Band minimum with Rashba spin–orbit coupling and a Zeeman term, in a rectangular lattice with plane group pm

A spin-½ particle in the infinite plane has H = p² + 1.5 p₁σy − 1.5 p₂σx + 1.5 σz + V, where p₁ and p₂ are the components of −i∇ along ∇x and across it (on the side of ∇y), and

V = −0.2 C₁ + 0.3 C₂ − 0.2 C₃
C₁ = cos y
C₂ = sin y
C₃ = cos x cos y

The coordinates are the phases bᵢ·r of the cell's reciprocal basis, so ∇² = ∂x² + 1.5∂y², with energies in units of ħ²b₁²/2m. Reciprocal vectors G = (h, j) have integer entries, and |G|² = h² + 1.5j². Bound its least energy E₁ over all Bloch vectors. Γ is the point k = 0.

Bounds are rounded outwards (lower ones down, upper ones up), and squared distances are rounded up. Percentages come from the printed numbers.

Term by term V ≥ −(0.2×1 + 0.3×1 + 0.2×1) = −0.7, and subdividing the cell proves V ≥ v = −0.501. First bound E₀, the least energy of p² + V, whose eigenfunction is positive and so fully symmetric.

function | t = p² | mean square
f₁ = 1 | 0 | 1
f₂ = cos y | 1.5 | 1/2
f₃ = sin y | 1.5 | 1/2
f₄ = cos x cos y | 2.5 | 1/4
f₅ = cos 2y | 6 | 1/2
f₆ = sin 2y | 6 | 1/2
f₇ = cos x sin 2y | 7 | 1/4

C₁f₁ = f₂
C₂f₁ = f₃
C₃f₁ = f₄
Vf₁ = −0.2 f₂ + 0.3 f₃ − 0.2 f₄
C₁f₃ = (1/2) f₆
C₂f₃ = (1/2) f₁ − (1/2) f₅
C₃f₃ = (1/2) f₇
Vf₃ = 0.15 f₁ − 0.15 f₅ − 0.1 f₆ − 0.1 f₇

Orthogonal to f₁ and f₃, p² + V ≥ t + v ≥ 1 − 0.501 = 0.499. So E = −0.054 is a lower bound if the Schur complement of p² + V − E on f₁ and f₃ is nonnegative. Each other function lowers that by at most the product of its couplings over t + v − E, which leaves [[a, b], [b, c]], with
a = 0.054 − 0.02/1.053 − 0.01/2.053 ≥ 0.0301
c = 0.777 − 0.01625/5.553 − 0.0025/6.553 ≥ 0.7736
b = 0.15
As a > 0 and ac ≥ b², E₀ ≥ −0.054. From above, f₁ + u f₃ has energy (0.3 u + 0.75 u²)/(1 + 0.5 u²), and u = −0.2 gives E₀ ≤ −0.029. More functions give −0.047 ≤ E₀ ≤ −0.046.

Without V the least energy is min [p² − √(2.25 p² + 2.25)] = −1.5, so E₁ ≥ −2.01. Multiplying the minimizing spinor plane wave by that eigenfunction gives E₁ ≤ E₀ − 1.5 ≤ −1.54. Completing squares, H = (p₁ + 0.75σy)² + (p₂ − 0.75σx)² − 1.125 + 1.5σz + V. A gauge field, even a matrix one, can't bring the kinetic energy below that of the spinor's modulus, so this diamagnetic inequality gives E₁ ≥ E₀ − 1.125 − 1.5 ≥ −2.68. Or give a share s of p² to the spin terms and the rest to V, and add the two parts' least energies. These rows include the best of s = 0.1, 0.2, …, 0.9:

s | spin part ≥ | lattice part ≥ | E₁ ≥
0.5 | −1.625 | −0.088 | −1.713
0.7 | −1.504 | −0.133 | −1.637
0.9 | −1.500 | −0.249 | −1.749

V's symmetries, with the spin turned to match and time reversed for each reflection, leave 1/2 of the zone, a quadrilateral with corners X = (1/2, 0), X′ = (−1/2, 0), S = (1/2, 1/2) and S′ = (−1/2, 1/2). Keep 82 spinor waves, and use H ≥ p² − 1.5 |p| − 2.001 on the rest, with |p| ≥ |G| − max |k|, in a Schur complement at energy 0.7, to get a lower matrix. Cut the domain into cells, and let μ be the lower matrix's least eigenvalue at k, which is at most the lowest band there. For any point c, μ − |k − c|² is concave in k, so its least value at the corners bounds the whole cell. With rounded entries, eight triangles give E₁ ≥ −1.65:

corners | μ there | c | squared distance to c | least difference
(0, 0), X′, (0, 1/4) | −1.59, −1.53, −1.58 | (−0.19, 0.11) | 0.06, 0.12, 0.07 | −1.65
(0, 1/4), X′, (−1/2, 1/4) | −1.58, −1.53, −1.52 | (−0.21, 0.14) | 0.07, 0.12, 0.11 | −1.65
(0, 1/4), (−1/2, 1/4), S′ | −1.58, −1.52, −1.50 | (−0.19, 0.35) | 0.06, 0.12, 0.13 | −1.64
(0, 1/4), (0, 1/2), S′ | −1.58, −1.57, −1.50 | (−0.18, 0.36) | 0.06, 0.07, 0.14 | −1.64
(0, 1/4), S, (0, 1/2) | −1.58, −1.50, −1.57 | (0.18, 0.36) | 0.06, 0.14, 0.07 | −1.64
X, (0, 0), (0, 1/4) | −1.53, −1.59, −1.58 | (0.19, 0.11) | 0.12, 0.06, 0.07 | −1.65
X, (1/2, 1/4), (0, 1/4) | −1.53, −1.52, −1.58 | (0.21, 0.14) | 0.12, 0.11, 0.07 | −1.65
(1/2, 1/4), S, (0, 1/4) | −1.52, −1.50, −1.58 | (0.19, 0.35) | 0.12, 0.13, 0.06 | −1.64

Ritz's value at Γ gives E₁ ≤ −1.585586. The slack is the distance to the best upper bound, as a share of E₀ − E₁ ≈ 1.54. Now bisect the worst cell repeatedly, each half keeping its parent's bound if that is better. Here the corner values and distances aren't rounded.

method | E₁ ≥ | slack | time
diamagnetic | −2.68 | 71% | –
sharing, s = 0.7 | −1.637 | 3.3% | –
two triangles | −1.86 | 18% | 10 ms
eight triangles | −1.642 | 3.7% | 73 ms
30 triangles | −1.597 | 0.74% | 0.3 s
120 triangles | −1.585614 | 0.0018% | 1.2 s

So −1.585614 ≤ E₁ ≤ −1.585586. The spin terms gain between 1.02 and 1.03 times what they do without V. At other couplings:

spin–orbit terms times | E₀ − E₁ | without V | a near-best k
0.5 | [1.50, 1.51] | 1.50 | (0, 0)
1 | [1.53, 1.54] | 1.50 | (0, 0)
1.5 | [1.87, 1.88] | 1.71 | (−0.38, 0.50)